Free energy of the spin-½ XY ferromagnet on the Cairo pentagonal lattice at T = 2

The infinite Cairo pentagonal lattice has sites A to F in each cell (x,y). The bonds are A–B, A–C, A–E(0,−1), B–C(1,0), B–D, B–F(0,−1), C–E, D–E, D–F, E–F(−1,0) and their translates, where a bare letter means cell 0. Each site has Pauli matrices X, Y, Z, and H is the sum of −XᵢXⱼ − YᵢYⱼ over bonds. Bound f = −T ln tr e^(−H/T) per site.

Bounds are rounded outwards (lower ones down, upper ones up). Gaps and their scale Δ come from the printed numbers, and Δ is rounded up.

Cover the lattice with copies of a tile of N sites. The product of their Gibbs states gives Nf ≤ −T ln tr e^(−H_tile/T) + ⟨cut bonds⟩ (Gibbs–Bogoliubov). For a lower bound, put bonds related by H's symmetries in one class, and divide each coupling in the tile by the share of its class that the tiles keep. H is then the mean of that tiling's symmetric images, and as f is concave in H, Nf is at least the scaled tile's free energy.

The tile 1 = F(−1,0), 2 = A, 3 = B, 4 = C, 5 = D, 6 = E has the trace e^(3.91) + 2e^(3.50) + e^(2.79) + 2e^(2.11) + 2e^(2.10) + … ≈ 249.74, and the cut bonds average zero, so f ≤ −1.8401. Scaling 2–3, 3–5, 1–6, 4–6, 5–6 by 8/5 and 2–4 by 2 makes the trace e^(6.56) + 2e^(5.85) + e^(4.69) + 2e^(3.60) + 2e^(3.53) + … ≈ 1830, so f ≥ −2.5041.

These are the bounds from the most compact tiles found, with times that leave out that search.
N | bonds kept | f ≥ | f ≤ | time
6 | 6 of 10 | −2.5041 | −1.8401 | 0.03 s
12 | 14 of 20 | −2.3661 | −1.9087 | 3 s

Now order the sites by y, then x, then letter. Give each a shield, a few earlier sites, and let h be its bonds to earlier sites. By strong subadditivity, f is at least the mean over sites of ⟨h⟩ − T[S(site and shield) − S(shield)]. Each term alone is at least −T ln λmax(R), where R is e^(−h/T) traced over the site.
A has the earlier neighbour E(0,−1), and R = 2.543. Its shield then grows by F(0,−1), B(−1,0), F(−1,0), E(1,−1).
B has the earlier neighbours A, F(0,−1), and R has eigenvalues 2.000, 3.178 (×2), 4.356. Its shield then grows by F(−1,0), E(1,−1), F(1,−1).
C has the earlier neighbours A, B(−1,0), and R has eigenvalues 2.000, 3.178 (×2), 4.356. Its shield then grows by F(−1,0), B, E(−1,0).
D has the earlier neighbour B, and R = 2.543. Its shield then grows by F(−1,0), C, F(1,−1), E(1,−1).
E has the earlier neighbours D, C, F(−1,0), and R has eigenvalues 2.543 (×4), 3.915 (×2), 6.677 (×2). Its shield then grows by E(−1,0), B.
F has the earlier neighbour D, and R = 2.543. Its shield then grows by E, B, F(1,−1), E(1,−1).
So −(1/3) ln(2.543 × 4.356 × 4.356 × 2.543 × 6.677 × 2.543) gives f ≥ −2.55. The Markov entropy decomposition instead minimizes that mean over density matrices that agree wherever their images under H's symmetries overlap, with shields grown to k sites. Its gap to the best tiling's f ≤ −1.9087 is given relative to Δ = 0.781, the most that the best lower bound lets f lie below −T ln 2.
k | unknown averages | f ≥ | gap/Δ | time
1 | 21 | −2.3792 | 60% | 0.5 s
2 | 23 | −2.2550 | 44% | 0.3 s
3 | 83 | −2.2058 | 38% | 0.6 s
4 | 359 | −2.1791 | 35% | 1 s
5 | 1504 | −2.1666 | 33% | 9 s

These are some uncertified averages in the density matrices that attain those bounds, with a dash where none of them holds the sites.
average | k = 1 | k = 2 | k = 5
⟨XX⟩ on A, B | 0.525 | 0.499 | 0.440
⟨XX⟩ on A, C | 0.514 | 0.496 | 0.444
⟨XX⟩ on A, F(0,−1) | 0.552 | 0.407 | 0.251
⟨XX⟩ on E(0,−1), F(0,−1) | 0.569 | 0.389 | 0.258
⟨XX⟩ on D, F(−1,0) | 0.548 | 0.352 | 0.230
⟨XX⟩ on B, F(−1,0) | – | 0.499 | 0.184

With translations as the only lattice symmetry, k = 3 gives −2.2163. For comparison, the high-temperature series −T ln 2 − (5/3)T⁻¹ + (29/18)T⁻³ is no bound. It is set beside the bounds on f here.
T | k = 3 ≥ | tiles ≤ | series
8 | −5.754 | −5.689 | −5.750
4 | −3.189 | −3.054 | −3.164
2 | −2.206 | −1.908 | −2.018
1 | −2.040 | −1.538 | −0.749
1/2 | −2.061 | −1.455 | 9.209